Is there a bond in the 14rπ state of FH⁹⁺?

An electron in ℝ³ has H = −½Δ − 9/r_A − 1/r_B in atomic units, with A and B fixed R apart. In ξ = (r_A+r_B)/R and η = (r_B−r_A)/R, the level that becomes 14r in the united atom, 14rπ, has axial angular momentum m = 1, no node in ξ and 12 nodes in η. With its energy E(R), does W = E + 9/R have a well, or dip under its limit at infinite R?

Bounds are rounded outwards (lower ones down, upper ones up), with the well's depth rounded down and distances after "good to" up. The percentage comes from the printed numbers.

The levels 2pπ, 3dπ, … differ only in η nodes and never cross. At large R the first 12 go to A's n = 2 to 13, so 14rπ ends at −81/392 on A, with n = 14 and parabolic numbers n₁ = 0, n₂ = 12. There W ≈ −0.2066 + 8/R − 28/R² − 809.4/R³ (uncertified), which repels at long range through the charges 1 and 8 of the fragments.

With E = −2p²/R², 2r_Ar_B(H−E) is the sum of X = −∂(ξ²−1)∂ + 1/(ξ²−1) + p²(ξ²−1) − 10Rξ on ξ > 1 and Y = −∂(1−η²)∂ + 1/(1−η²) + p²(1−η²) − 8Rη on |η| < 1. X's lowest eigenvalue α and Y's 13th β grow with p and cancel at the level, so 14rπ lies above a trial energy exactly when α + β > 0 there. On Laguerre and Legendre series, X and Y are diagonal plus a sum of squares. Dropping the squares beyond a cut gives exact floors under α and β, and zeroing the coefficients beyond it gives ceilings.
An uncertified scan of the curve suggests three distances, and their energies the trial value W = −0.12508, where p² = 4.5R + 0.06254R²:
R = 60, p² ≈ 495.14: α ≥ −541 and β ≥ 551, so α + β ≥ 10.
R = 70, p² ≈ 621.45: α ≤ −630.459 and β ≤ 630.443, so α + β ≤ −0.016.
R = 80, p² ≈ 760.26: α ≥ −720.64 and β ≥ 720.65, so α + β ≥ 0.01.
So W is under −0.12508 at 70 but above it at 60 and 80, and has a minimum between. Shorter cuts at N Laguerre and L Legendre terms show how many that takes:
N | L | W(60) ≥ | W(70) ≤ | W(80) ≥ | well? | time
2 | 29 | −0.179178 | −0.110900 | −0.499775 | undecided | 40 ms
3 | 32 | −0.124015 | −0.124804 | −0.235568 | undecided | 40 ms
3 | 35 | −0.118725 | −0.125094 | −0.152076 | undecided | 40 ms
3 | 38 | −0.118414 | −0.125094 | −0.125715 | undecided | 30 ms
4 | 38 | −0.117779 | −0.125109 | −0.125056 | yes | 30 ms
5 | 41 | −0.117768 | −0.125109 | −0.125051 | yes | 40 ms

Closer triples narrow it. W(66) is at least 0.00092 under W(64) and 2.2×10⁻⁵ under W(68). W(64.8) is at least 1.7×10⁻⁵ under W(64.6) and 2.7×10⁻⁶ under W(65). W(64.66) is at least 5.7×10⁻⁸ under W(64.64) and 1.4×10⁻⁷ under W(64.68). So a minimum lies within 0.02 of 64.66, where W ≤ −0.125169.

Here are more enclosures along 14rπ. The kinetic energy T, and W's slope, which the virial theorem gives as −(W+T)/R from unrounded values, are uncertified.
R | E | W + 81/392 | T | slope
39 | [−0.3040, −0.3039] | [0.1334, 0.1336] | 0.242 | −0.0043
52 | [−0.2766, −0.2765] | [0.1031, 0.1033] | 0.199 | −0.0018
66 | [−0.26152, −0.26151] | [0.08147, 0.08149] | 0.124 | 1.3×10⁻⁵
81 | [−0.23616, −0.23615] | [0.08158, 0.08160] | 0.125 | 3.6×10⁻⁶
92.6 | [−0.22222, −0.22221] | [0.08160, 0.08162] | 0.200 | −0.00080
100 | [−0.22060, −0.22059] | [0.07603, 0.07605] | 0.201 | −0.00070

To cover the gaps between these points, note that the product RE falls as R grows, with slope −T. So a floor under E at R keeps W ≥ −0.1253 inwards as far as (RE + 9)/(−0.1253):
E(92.6) ≥ −0.22222 gives RW ≥ −11.577572, good to 92.4.
E(92.4) ≥ −0.22243 gives RW ≥ −11.552532, good to 92.2.
E(92.2) ≥ −0.22264 gives RW ≥ −11.527408, good to 92.
E(92) ≥ −0.22285 gives RW ≥ −11.5022, good to 91.8.
E(91.8) ≥ −0.22306 gives RW ≥ −11.476908, good to 91.6.
E(91.6) ≥ −0.22328 gives RW ≥ −11.452448, good to 91.41.
E(91.41) ≥ −0.22348 gives RW ≥ −11.4283068, good to 91.21.
E(91.21) ≥ −0.2237 gives RW ≥ −11.403677, good to 91.02.
E(91.02) ≥ −0.22391 gives RW ≥ −11.3802882, good to 90.83.
E(90.83) ≥ −0.22411 gives RW ≥ −11.3559113, good to 90.63.
In all, 230 steps reach 0, the shortest 0.063 long at R = 64.8. W ≥ −0.12519 takes 527 steps (14 s).

So the least W for R ≤ 92.6 is in [−0.12519, −0.125169], a gap of 15% of the depth 0.000141 that comes next. Leaving the well outwards costs at least 0.000141 hartree, as W(92.6) ≥ −0.125028. Its bottom is at least 0.081 above −81/392, so this well is only metastable.